He⁺ at 5 bohr from a hard wall, in an electric field of 0.03, m = 1: a lower bound from the local energy, built term by term

An electron moves at distance r from a nucleus of charge 2 fixed at the origin. An electric field of 0.03 is parallel to z. A hard wall confines it to z ≥ −5. E is the lowest level with angular momentum 1 about the z axis. In atomic units
  H = −∇²/2 + V, with V = 3z/100 − 2/r.
A large variational calculation gives E ≈ −0.502625 (computed). The task is to prove a lower bound without a basis set.

The configurations are |z| ≤ r with z ≥ −5. The lowest state is unique and has no nodes beyond those that its symmetry forces, so it is χ times a function of r and z, where χ = x + iy. As ∇²χ = 0, ∇²(χf) = χΔf, where Δf = ∇²f + 2∇χ·∇f/χ. Then
  |∇r|² = 1, |∇z|² = 1, ∇r·∇z = z/r, Δr = 4/r, Δz = 0.

The local energy of φ = χ exp(−S) is
  W = Hφ/φ = V + ΔS/2 − |∇S|²/2.
For any state ψ of this form, integration by parts gives ⟨ψ|H − W|ψ⟩ = ∫|∇ψ − ψ∇φ/φ|²/2 ≥ 0, so E ≥ inf W (Barta's inequality). Here S must be finite inside the region. It may have cusps, but no kink across a surface, which would add a delta function to W. W is concave in the coefficients of S, so optimizing them is a convex problem with one constraint for each configuration, and only a few constraints are active. Adding a multiple of f to S changes W at the rate Δf/2 − ∇S·∇f. It can raise the best bound by at most its coefficient times the sum of these rates, weighted by the active constraints' Lagrange multipliers. Limits are for ε → 0⁺. Where W diverges, the constraint is that its leading coefficient is not negative, and the rates are those of that coefficient. The rates use the printed coefficients. Multipliers and optimized values are only computed. The multipliers add up to 1, apart from those where W diverges, and negligible ones are left out. “Proved” means that W ≥ the bound, with its denominators cleared, was verified rigorously for all configurations by Bernstein subdivision. Proved bounds are rounded down, and the gaps and their percentages come from the bounds and E as printed.

Start with S = αr + βz + γ ln(5 + z), for which
  W = 2(α − 1)/r − α²/2 + 3z/100 − γ/(2(5 + z)²) − (β + γ/(5 + z))²/2 − αz(β + γ/(5 + z))/r.
With γ = −0.15, β = 0.124 and α = 1.003, E ≥ −0.577 is proved, which leaves a gap of 0.074 to the computed E.
At the optimum, the active constraints are:
  (1) r = 1/ε + 3.24, z = −3.24 (far away, at 90° to +z): W → −α²/2 − β²/2 − 25βγ/44 − 625γ²/3872 − 625γ/3872 − 243/2500, multiplier 0.51
  (2) r = 4.2, z = −4.2 (along −z): multiplier 0.26
  (3) r = 0.5, z = 0.5 (along +z): multiplier 0.23
Constraint (1) lies on r = 1/ε − z, where
  W → −α²/2 + 3z/100 − γ/(2(5 + z)²) − (β + γ/(5 + z))²/2.

Each new term comes from a scan of simple ones, with constants sized from the variational wave function. Every candidate in turn is added, with all the coefficients roughly optimized, and one is picked by how much of the gap it closes, with a penalty for a long Δf. The other candidates shown are sampled afterwards, favouring those that gain, but leaving out any that beat it or nearly tie. Pairs of the candidates shown are tried too, though some may be skipped. A pair is kept only if it looks clearly better than those tried that include the term picked and have no tiny coefficient. The search also tries dropping a term that it added earlier, or changing any constant in it. These tries are reported only when they are adopted.

Round 1. About 45 candidates are tried for a term δf, including these:
  f = ln(10 + r), Δf = 4/(r(10 + r)) − 1/(10 + r)².
  f = rz, Δf = 6z/r. It makes ε²W → −δ²/2 at r = 1/ε, z = 0, so δ = 0.
  f = ln(3 + r²), Δf = 10/(3 + r²) − 4r²/(3 + r²)².
  f = ln(10 + r − z), Δf = 4/(r(10 + r − z)) − 2/(10 + r − z)² + 2z/(r(10 + r − z)²).
With all the coefficients optimized again:
  f | rates at (1), (2), (3) | weighted sum | best δ | bound
  ln(10 + r) | 0, −0.044, 0.27 | 0.051 | 7.6 | −0.541
  ln(3 + r²) | 0, −0.27, 1.2 | 0.21 | 0.030 | −0.572
  ln(10 + r − z) | 0, −0.096, 0.4 | 0.067 | 1.7 | −0.514
Keep ln(10 + r − z), so that S = αr + βz + γ ln(5 + z) + δ ln(10 + r − z).
With δ = 1.7, γ = −0.07, β = 0.23 and α = 0.858, E ≥ −0.5138 is proved, which leaves a gap of 0.011.
At the optimum, the active constraints are:
  (1) r = 1.8, z = 0.14 (at 86° to +z): multiplier 0.83
  (2) r = 4.9, z = −3.8 (at 141° to +z): multiplier 0.15
  (3) r = 4, z = −4 (along −z): multiplier 0.02
Constraint (3) lies on r = −z, where
  W = 2(1 − α)/z + 3z/100 − γ/(2(5 + z)²) − δ/(z(5 − z)) − δ/(2(5 − z)²) − (α − β − γ/(5 + z) + δ/(5 − z))²/2.

Round 2. About 45 candidates are tried for a term ηf, including these:
  f = z²/r, Δf = 2/r − 6z²/r³.
  f = 1/(7 + z), Δf = 2/(7 + z)³.
  f = r²/(3 + r), Δf = 10/(3 + r) − 8r/(3 + r)² + 2r²/(3 + r)³.
  f = r²/(10 + r), Δf = 10/(10 + r) − 8r/(10 + r)² + 2r²/(10 + r)³.
  f = z/(20 + r²), Δf = 8r²z/(20 + r²)³ − 14z/(20 + r²)².
With all the coefficients optimized again:
  f | rates at (1), (2), (3) | weighted sum | best η | bound
  z²/r | 0.53, −0.65, −1.4 | 0.31 | 0.0070 | −0.5116
  1/(7 + z) | 0.0057, −0.033, −0.062 | −0.0015 | −6.2 | −0.5104
  r²/(3 + r) | 0.14, −0.39, −0.29 | 0.052 | 0.050 | −0.5112
  r²/(10 + r) | 0.090, −0.23, −0.15 | 0.037 | 0.11 | −0.5105
  z/(20 + r²) | −0.0071, 0.0073, 0.019 | −0.0044 | −1.5 | −0.5089
Keep z/(20 + r²), so that S = αr + βz + γ ln(5 + z) + δ ln(10 + r − z) + ηz/(20 + r²).
With η = −1.5, δ = 1.15, γ = −0.13, β = 0.2636 and α = 0.899, E ≥ −0.5092 is proved, which leaves a gap of 0.0066.
At the optimum, the active constraints are:
  (1) r = 1.65, z = −0.13 (at 95° to +z): multiplier 0.69
  (2) r = 3.1, z = 1.7 (at 57° to +z): multiplier 0.14
  (3) r = 3.8, z = −3.8 (along −z): multiplier 0.1
  (4) r = 21.2, z = −3.2 (at 99° to +z): multiplier 0.07

Round 3. About 45 candidates are tried for a term ζf, including these:
  f = z²/(1 + r), Δf = 2/(1 + r) − 8z²/(r(1 + r)²) + 2z²/(1 + r)³.
  f = rz. It makes ε²W → −ζ²/2 at r = 1/ε, z = 0, so ζ = 0.
  f = r²/(3 + r).
  f = 1/(7 + z).
  f = z²/r.
With all the coefficients optimized again:
  f | rates at (1), (2), (3), (4) | weighted sum | best ζ | bound
  z²/(1 + r) | 0.37, −0.29, −1.2, 0.065 | 0.099 | 0.0013 | −0.5088
  r²/(3 + r) | 0.22, −0.28, −0.26, −0.80 | 0.031 | 0.031 | −0.5082
  1/(7 + z) | 0.0030, 0.010, −0.056, 0.019 | −0.0008 | −5.9 | −0.5072
  z²/r | 0.60, −0.36, −1.4, 0.069 | 0.23 | 0.00071 | −0.5088
Keep 1/(7 + z), so that S = αr + βz + γ ln(5 + z) + δ ln(10 + r − z) + ηz/(20 + r²) + ζ/(7 + z).
With ζ = −5.9, η = −1.3, δ = 1, γ = −0.99, β = 0.2906 and α = 0.915, E ≥ −0.5075 is proved, which leaves a gap of 0.0049.
At the optimum, the active constraints are:
  (1) r = 1.82, z = 0.33 (at 80° to +z): multiplier 0.71
  (2) r = 2.2, z = −2.2 (along −z): multiplier 0.21
  (3) r = 17.5, z = −2.5 (at 98° to +z): multiplier 0.08
  (4) r = 5, z = ε − 5 (at the wall, along −z): ε²W → −γ²/2 − γ/2, multiplier 0.0019

Round 4. About 40 candidates are tried for a term κf, including these:
  f = ln(20 + r²), Δf = 10/(20 + r²) − 4r²/(20 + r²)².
  f = ln(3 + r), Δf = 4/(r(3 + r)) − 1/(3 + r)².
  f = z/(3 + r²), Δf = 8r²z/(3 + r²)³ − 14z/(3 + r²)².
  f = r²/(3 + r).
  f = ln(3 + r − z), Δf = 4/(r(3 + r − z)) − 2/(3 + r − z)² + 2z/(r(3 + r − z)²).
  f = rz. It makes ε²W → −κ²/2 at r = 1/ε, z = 0, so κ = 0.
  f = r², Δf = 10. It makes ε²W → −2κ² at r = 1/ε, z = 0, so κ = 0.
With all the coefficients optimized again:
  f | rates at (1), (2), (3), (4) | weighted sum | best κ | bound
  ln(20 + r²) | 0.043, 0.027, −0.090, 0 | 0.029 | 0.083 | −0.5054
  ln(3 + r) | −0.0047, −0.015, −0.041, 0 | −0.0098 | −0.15 | −0.5063
  z/(3 + r²) | −0.0502, 0.135, −0.000811, 0 | −0.0074 | −0.021 | −0.5071
  r²/(3 + r) | 0.13, 0.075, −0.79, 0 | 0.045 | 0.025 | −0.5062
  ln(3 + r − z) | 0.034, −0.15, −0.037, 0 | −0.010 | −0.070 | −0.5067
Keep ln(20 + r²), so that S = αr + βz + γ ln(5 + z) + δ ln(10 + r − z) + ηz/(20 + r²) + ζ/(7 + z) + κ ln(20 + r²).
With κ = 0.08, ζ = −6, η = −1.2, δ = 1.05, γ = −0.993, β = 0.2875 and α = 0.897, E ≥ −0.5056 is proved, which leaves a gap of 0.0030.
At the optimum, the active constraints are:
  (1) r = 1.89, z = −0.22 (at 97° to +z): multiplier 0.43
  (2) r = 2.7, z = 0.5 (at 79° to +z): multiplier 0.39
  (3) r = 2.8, z = −2.8 (along −z): multiplier 0.12
  (4) r = 9.4, z = −2.4 (at 105° to +z): multiplier 0.04
  (5) r = 0.3, z = 0.3 (along +z): multiplier 0.02
  (6) r = 5, z = ε − 5 (at the wall, along −z): ε²W → −γ²/2 − γ/2, multiplier 0.0018
Constraint (5) lies on r = z, where
  W = (10α + δ − 10)/(5z) + 3z/100 + 5κ/(20 + z²) − 7ηz/(20 + z²)² − 2κz²/(20 + z²)² + 4ηz³/(20 + z²)³ − γ/(2(5 + z)²) + ζ/(7 + z)³ − (α + β + η/(20 + z²) + 2κz/(20 + z²) − 2ηz²/(20 + z²)² + γ/(5 + z) − ζ/(7 + z)²)²/2.

Round 5. About 35 candidates are tried for a term νf, including these:
  f = z²/(10 + r), Δf = 2/(10 + r) − 8z²/(r(10 + r)²) + 2z²/(10 + r)³.
  f = 1/(1 + r − z), Δf = −4/(r(1 + r − z)³).
  f = ln(5 + z²), Δf = 2/(5 + z²) − 4z²/(5 + z²)².
  f = r²/(10 + r).
One more from the sample is left out, because its weighted sum of rates is unreliable.
With all the coefficients optimized again:
  f | rates at (1), (2), (3), (4), (5), (6) | weighted sum | best ν | bound
  z²/(10 + r) | 0.082, 0.057, −0.33, 0.032, 0.025, 0 | 0.020 | 0.044 | −0.50489
  1/(1 + r − z) | 0.071, 0.051, 0.038, 0.0062, −6.7, 0 | −0.079 | −0.0015 | −0.50534
  ln(5 + z²) | 0.19, 0.12, −0.41, −0.057, 0.065, 0 | 0.078 | 0.0087 | −0.50499
  r²/(10 + r) | 0.081, −0.057, −0.021, −0.51, 0.41, 0 | −0.0021 | no gain (meaning under about 1% of what is left to gain)
Keep z²/(10 + r), so that S = αr + βz + γ ln(5 + z) + δ ln(10 + r − z) + ηz/(20 + r²) + ζ/(7 + z) + κ ln(20 + r²) + νz²/(10 + r).
With ν = 0.04, κ = 0.11, ζ = −6.6, η = −0.8, δ = 1.33, γ = −0.994, β = 0.282 and α = 0.8676, E ≥ −0.505 is proved, which leaves a gap of 0.0024.

In all, S = 0.8676r + 0.282z − 0.994 ln(5 + z) + 1.33 ln(10 + r − z) − 0.8z/(20 + r²) − 6.6/(7 + z) + 0.11 ln(20 + r²) + 0.04z²/(10 + r)
gives E ≥ −0.505. The gap is 3.2% of the first one. Optimized, all the terms give −0.5049, and leaving out one that was added earlier would give:
  without ln(10 + r − z): −0.530
  without z/(20 + r²): −0.5065
  without 1/(7 + z): −0.5073
  without ln(20 + r²): −0.5072